Hydrogen in a spherical cavity with a harmonic potential: local-energy bounds

In atomic units, H = −½∇² − 1/r + 0.125r² acts in the 3D continuum region r < 2, with ψ = 0 at r = 2. Bound E, the lowest level with ℓ = 0, from both sides. Levels are counted within that sector.

Bounds, including intermediate ones, are rounded outwards (lower ones down, upper ones up). Gaps and shortfalls come from the printed numbers.

The term 0.125r² is at least 0. Removing the wall at r = 2 lowers every level, to the Coulomb level n = 1, so E ≥ −1²/(2·1²) = −0.5000. A share 0.64 of the kinetic energy holds −1/r above its level n = 1, −0.5/0.64. The other 0.36 sees the empty cavity, whose lowest level exceeds 1.233, so E ≥ 0.36·1.233 − 0.5/0.64 ≥ −0.3374. The tangent 1/r ≤ (1/8)/r² + 2 turns the empty cavity's Bessel order 1/2 into 0. That function's first positive zero exceeds 2.404, so E ≥ 2.404²/8 − 2 ≥ −1.278.

Put r = 2x and write the radial function as f(x). On 0 < x < 1,
  Hf = [−x f″ − 2f′ − (4 − 4x³)f]/(8x).
The boundary condition is f(1) = 0. If f > 0 inside, E lies between the extremes of the local energy e = Hf/f (Barta). For e to stay finite, f needs f′(0) = −2f(0) (the cusp) and f″(1) = −2f′(1).

Degree 3 allows:
  f = (1 − x)(3 − 3x + x²) = 3 − 6x + 4x² − x³,
  f′ = −6 + 8x − 3x²,
  f″ = 8 − 6x,
  8x·Hf = −4x² + 16x³ − 24x⁴ + 16x⁵ − 4x⁶,
  e = (−x + 3x² − 3x³ + x⁴)/(6 − 6x + 2x²).
Expand both polynomials in x^j(1 − x)^(4 − j):
j | numerator | denominator | ratio
0 | 0 | 6 | 0.0000
1 | −1 | 18 | −0.0556
2 | 0 | 20 | 0.0000
3 | 0 | 10 | 0.0000
4 | 0 | 2 | 0.0000
The denominators are positive, so f has no other zero and e is a weighted mean of the ratios. Rows 1 and 0 prove −0.0556 ≤ E ≤ 0.0000. Subdivision sharpens that to −0.0236 ≤ E ≤ 0.0001, with e least near x = 0.31.

Degree 8 does better:
  f = (1 − x)(1288 − 1288x + 460x² − 154x³ + 241x⁴ − 161x⁵ + 43x⁶ − 2x⁷) = 1288 − 2576x + 1748x² − 614x³ + 395x⁴ − 402x⁵ + 204x⁶ − 45x⁷ + 2x⁸,
  f′ = −2576 + 3496x − 1842x² + 1580x³ − 2010x⁴ + 1224x⁵ − 315x⁶ + 16x⁷,
  f″ = 3496 − 3684x + 4740x² − 8040x³ + 6120x⁴ − 1890x⁵ + 112x⁶,
  8x·Hf = −184x + 376x² − 292x³ + 176x⁴ + 32x⁵ − 752x⁶ + 1616x⁷ − 1616x⁸ + 816x⁹ − 180x¹⁰ + 8x¹¹,
  e = (−46 + 48x − 25x² + 19x³ + 27x⁴ − 161x⁵ + 243x⁶ − 161x⁷ + 43x⁸ − 2x⁹)/(2576 − 2576x + 920x² − 308x³ + 482x⁴ − 322x⁵ + 86x⁶ − 4x⁷).
Expand both polynomials in x^j(1 − x)^(9 − j):
j | numerator | denominator | ratio
0 | −46 | 2576 | −0.017857
1 | −366 | 20608 | −0.017760
2 | −1297 | 73048 | −0.017755
3 | −2676 | 150388 | −0.017794
4 | −3492 | 198274 | −0.017612
5 | −3052 | 173924 | −0.017548
6 | −1802 | 101786 | −0.017704
7 | −680 | 38450 | −0.017685
8 | −150 | 8540 | −0.017564
9 | −15 | 854 | −0.017564
Rows 0 and 5, rounded outwards, prove −0.017858 ≤ E ≤ −0.017547.

The next level in the sector is Δ ≈ 3.51 higher. Polynomials fitted to flatten e about a numerical solution's energy, checked exactly, give:
degree | lower | upper | gap/Δ | seconds
5 | −0.025 | −0.005 | 0.0057 | 0.006
7 | −0.01776 | −0.01764 | 3.4e-5 | 0.01
9 | −0.0177036 | −0.0177017 | 5.4e-7 | 0.01

At E ≈ −0.01770 the eigenfunction's series begins 1 − 2x + 1.36x² − 0.476x³ + 0.305x⁴ − 0.310x⁵, and f/1288 begins 1 − 2x + 1.36x² − 0.477x³ + 0.307x⁴ − 0.312x⁵. The printed f of degree 8 has ⟨r⟩ ≈ 0.8419, against 0.8419 for the eigenfunction (both uncertified). Its bounds are 8.9e-5 Δ apart, while its mean energy agrees with E to 1e-8 Δ. The comparison bounds fall short of the best upper bound by 0.14 Δ (free atom), 0.091 Δ (shared kinetic energy) and 0.36 Δ (inverse-square tangent).

Local-energy bounds on the lowest level at four values of ℓ:
ℓ | lower | upper
0 | −0.0178 | −0.0177
1 | 1.7499 | 1.7501
2 | 3.5395 | 3.5396
3 | 5.5809 | 5.5810
So E lies below every level of ℓ = 1, 2 and 3.